A Schur complement for atoms coupled to cavities on a graph of five sites and five bonds

The bonds ⟨ij⟩ are 1–2, 1–3, 2–3, 3–4, 4–5. N bosonic excitations hop by −Σ t(bᵢ†bⱼ + bⱼ†bᵢ). On site 5 a two-level atom holds at most one, at energy δ, and elsewhere a cavity holds any number, at energy 0. Enclose the lowest eigenvalue E₀ for
  (a) N = 2; t = 1; δ = −6
  (b) N = 2; t = 1; δ = −3

Bounds, including intermediate ones, are rounded outwards (lower ones down, upper ones up). Percentages come from the rounded numbers as printed.

(a) Use the symmetric wavefunction ψ of the N positions, labelled by the sites' occupations. A hop from a site with n bosons then carries a factor n. No off-diagonal element is positive, so by Perron–Frobenius some ground state is nonnegative and has every symmetry. Up to the site permutation (1 2), the amplitudes (with their weights) are ψ₁ on 20000 (2), ψ₂ on 11000 (2), ψ₃ on 10100 (4), ψ₄ on 10010 (4), ψ₅ on 10001 (4), ψ₆ on 00200 (1), ψ₇ on 00110 (2), ψ₈ on 00101 (2), ψ₉ on 00020 (1), ψ₁₀ on 00011 (2). The weight w counts the configurations that share an amplitude, times N!/Π nᵢ!. H is symmetric for the squared norm Σ wψ², and ⟨H⟩ = Σ wψ(Hψ)/Σ wψ². On the amplitudes, H acts as
  (Hψ)₁ = −2ψ₂ − 2ψ₃
  (Hψ)₂ = −2ψ₁ − 2ψ₃
  (Hψ)₃ = −ψ₁ − ψ₂ − ψ₃ − ψ₄ − ψ₆
  (Hψ)₄ = −ψ₃ − ψ₄ − ψ₅ − ψ₇
  (Hψ)₅ = −ψ₄ − 7ψ₅ − ψ₈
  (Hψ)₆ = −4ψ₃ − 2ψ₇
  (Hψ)₇ = −2ψ₄ − ψ₆ − ψ₈ − ψ₉
  (Hψ)₈ = −2ψ₅ − ψ₇ − 6ψ₈ − ψ₁₀
  (Hψ)₉ = −2ψ₇ − 2ψ₁₀
  (Hψ)₁₀ = −ψ₈ − ψ₉ − 6ψ₁₀

Single out ψ₅, which has the lowest diagonal entry. Call its index a, and write Hₐₖ for the coefficient of ψₖ in (Hψ)ₐ. The block Q of the other amplitudes has no positive off-diagonal element. So for any positive vector u, it exceeds the diagonal matrix of the ratios dₖ = (Qu)ₖ/uₖ by a sum of squares. Eliminating those amplitudes then proves H ≥ E, if E is below every dₖ and Σₖ HₐₖHₖₐ/(dₖ − E) ≤ Hₐₐ − E. With u = (1, …, 1) the ratios are −4, −4, −5, −3, −6, −5, −8, −4, −8, and E = −9.06 passes:
  1/(−3 + 9.06) + 2/(−8 + 9.06) ≤ 2.0519 ≤ −7 + 9.06 = 2.06.

With u = (1, 1, 1, 2, 2, 3, 11, 3, 6) the ratios are −4, −4, −7, −3, −5, −20/3, −75/11, −6, −25/3, and E = −8.43 passes:
  1/(−3 + 8.43) + 2/(−75/11 + 8.43) ≤ 1.4250 ≤ −7 + 8.43 = 1.43.

For an upper bound, ψ = (0, 0, 1, 4, 22, 1, 5, 26, 4, 13) has Hψ = (−2, −2, −6, −32, −184, −14, −39, −218, −36, −108) and ⟨H⟩ = (−24 − 512 − 16192 − 14 − 390 − 11336 − 144 − 2808)/(4 + 64 + 1936 + 1 + 50 + 1352 + 16 + 338) ≤ −8.3541. Second-order perturbation theory, Hₐₐ − Σₖ HₐₖHₖₐ/(Hₖₖ − Hₐₐ), gives −7 − 1/6 − 2 ≈ −9.167, provably too low.

Hence −8.43 ≤ E₀ ≤ −8.3541, a gap of 3.2% of the trial energy's depth below the best unsymmetrized configuration (at −6). Numerically (uncertified) E₀ ≈ −8.3571, so the lower bound has 96% of the slack.

(b) Now
  (Hψ)₁ = −2ψ₂ − 2ψ₃
  (Hψ)₂ = −2ψ₁ − 2ψ₃
  (Hψ)₃ = −ψ₁ − ψ₂ − ψ₃ − ψ₄ − ψ₆
  (Hψ)₄ = −ψ₃ − ψ₄ − ψ₅ − ψ₇
  (Hψ)₅ = −ψ₄ − 4ψ₅ − ψ₈
  (Hψ)₆ = −4ψ₃ − 2ψ₇
  (Hψ)₇ = −2ψ₄ − ψ₆ − ψ₈ − ψ₉
  (Hψ)₈ = −2ψ₅ − ψ₇ − 3ψ₈ − ψ₁₀
  (Hψ)₉ = −2ψ₇ − 2ψ₁₀
  (Hψ)₁₀ = −ψ₈ − ψ₉ − 3ψ₁₀

Single out ψ₅. With u = (2, 2, 3, 4, 4, 5, 11, 4, 6) the ratios are −5, −5, −5, −3, −11/2, −27/5, −4, −11/2, −11/2, and E = −5.62 passes:
  1/(−3 + 5.62) + 2/(−4 + 5.62) ≤ 1.6163 ≤ −4 + 5.62 = 1.62.

With u = (4, 4, 7, 12, 11, 16, 39, 14, 21) the ratios are −11/2, −11/2, −38/7, −35/12, −60/11, −11/2, −154/39, −37/7, −116/21, and E = −5.6 passes:
  1/(−35/12 + 5.6) + 2/(−154/39 + 5.6) ≤ 1.5839 ≤ −4 + 5.6 = 1.6.

For an upper bound, ψ = (1, 1, 2, 4, 10, 3, 5, 12, 4, 6) has Hψ = (−6, −6, −11, −21, −56, −18, −27, −67, −22, −34) and ⟨H⟩ = (−12 − 12 − 88 − 336 − 2240 − 54 − 270 − 1608 − 88 − 408)/(2 + 2 + 16 + 64 + 400 + 9 + 50 + 288 + 16 + 72) = −5116/919 ≤ −5.5669. Second-order perturbation theory gives −4 − 1/3 − 2 ≈ −6.333, provably too low.

Hence −5.6 ≤ E₀ ≤ −5.5669, a gap of 1.3% of the trial energy's depth below the best unsymmetrized configuration (at −3). Numerically E₀ ≈ −5.5700, so the lower bound has 91% of the slack.